Ground-state bootstrap of two coupled Kerr oscillators with one-photon driving

Bosonic modes a and b have, with no cut-off on the number of quanta,
  H = a†²a² − 2a†a − 3(a† + a) + b†²b² − 2b†b − 3(b† + b) − (a†²b + b†a²).
Bound its lowest eigenvalue E₀ on both sides.

Bounds, including derived ones, are rounded outwards (lower ones down, upper ones up). Widths and growth factors come from the printed numbers, and keep two significant digits.

Means are taken in a ground state, averaged over complex conjugation, so they are real. The equations of motion are
  [a, H] = 2a†a² − 2a†b − 2a − 3
  [b, H] = 2b†b² − a² − 2b − 3
Stationarity, ⟨[O, H]⟩ = 0, gives
  O = a: 2⟨a†a²⟩ − 2⟨b†a⟩ − 2⟨a⟩ − 3 = 0
  O = b: 2⟨b†b²⟩ − ⟨a²⟩ − 2⟨b⟩ − 3 = 0
  O = a²: 4⟨a†a³⟩ − 4⟨a†ab⟩ − 2⟨a²⟩ − 6⟨a⟩ − 2⟨b⟩ = 0
  O = a†b: −2⟨a†b†a²⟩ + 2⟨b†²ab⟩ − ⟨a†a²⟩ + 2⟨b†ab⟩ − 3⟨a⟩ + 3⟨b⟩ = 0
  O = ab: 2⟨a†a²b⟩ + 2⟨b†ab²⟩ − ⟨a³⟩ − 2⟨b†²a⟩ − 4⟨ab⟩ − 3⟨a⟩ − 3⟨b⟩ = 0
No operator lowers the ground energy, so ⟨O†[H, O]⟩ ≥ 0:
  O = a: −2⟨a†²a²⟩ + 2⟨b†a²⟩ + 2⟨a†a⟩ + 3⟨a⟩ ≥ 0
  O = a†: 2⟨a†²a²⟩ − 2⟨b†a²⟩ + 2⟨a†a⟩ − 3⟨a⟩ − 2 ≥ 0
  O = b: −2⟨b†²b²⟩ + ⟨b†a²⟩ + 2⟨b†b⟩ + 3⟨b⟩ ≥ 0
  O = b†: 2⟨b†²b²⟩ − ⟨b†a²⟩ + 2⟨b†b⟩ − 3⟨b⟩ − 2 ≥ 0
  O = a†a: 4⟨b†a²⟩ + 3⟨a⟩ ≥ 0
  O = a†b: 2⟨a†²b†a²b⟩ − 2⟨a†b†²ab²⟩ + ⟨a†b†a³⟩ − 2⟨b†²a²b⟩ + 4⟨a†b†ab⟩ − 2⟨b†²b²⟩ + ⟨b†a²⟩ + 3⟨a†ab⟩ − 3⟨b†ab⟩ + 3⟨b⟩ ≥ 0

By themselves, squares O†O with O above degree 2 add nothing, since their leading terms can't cancel. They count in the rows that impose both ⟨O†O⟩ ≥ 0 and ⟨O†[H, O]⟩ ≥ 0. The table has the least and greatest ⟨H⟩ that the constraints allow, for all O up to a degree, from exactly checked semidefinite duals. The width between them is relative to 1.61, the best upper bound's gain over the best coherent state, whose energy is about −25.503.

constraints | free moments | lower | upper | width | seconds
squares only | 37 | −27.1191 | none | — | 0.05
both, degree 2 | 55 | −27.1191 | −6.96 | 13 | 0.1
both, degree 3 | 126 | −27.1156418 | −20.72 | 4.0 | 2
both, degree 4 | 236 | −27.11563905 | −27.115625 | 8.7×10⁻⁶ | 23

A trial state with 30 oscillator states a mode gives E₀ ≤ −27.11563904. With constraints left out at degree 3, each bound's distance from the opposite end of the best interval, [−27.11563905, −27.11563904], grows by the factor in brackets:

restriction | lower | upper
O above degree 2 only annihilates | −27.1173 (×600) | −7.57 (×3.1)
O above degree 2 has at most one creation operator | −27.11605 (×150) | −10.02 (×2.7)
no O above degree 2 mixes modes | −27.11605 (×150) | −8.58 (×2.9)
⟨O†[H, O]⟩ ≥ 0 only to degree 2, stationarity kept | −27.115699 (×22) | −11.81 (×2.4)
⟨O†O⟩ only to degree 2 | −27.1172 (×570) | −7.99 (×3.0)

With ⟨H⟩ at most the trial state's energy, the constraints bound other means, beside uncertified values.

mean of | certified at degree 3 | an optimum with squares only
a†a | [3.71231, 3.71232] | 3.71
b†b | [3.16700, 3.16702] | 3.17
a†²a² | [12.55090, 12.55093] | 12.55
a† + a | [3.81563, 3.81565] | 3.81
a†² + a² | [6.83157, 6.83159] | 6.83
a†b + b†a | [6.72179, 6.72181] | 6.72
a†b† + ab | [6.20176, 6.20179] | 6.20
a†b†ab | [11.26394, 11.26399] | 11.27

The best coherent state, rounded to a = 1.9 and b = 1.7, gives E₀ ≤ −25.489. The ratio ⟨a†²a²⟩/⟨a†a⟩² is in [0.9107, 0.9108], so the number distribution is narrower than Poisson's. The variance of a + a† is in [0.6970, 0.6972], below the vacuum's 1. The covariance of a†a and b†b is negative, in [−0.49306, −0.49289].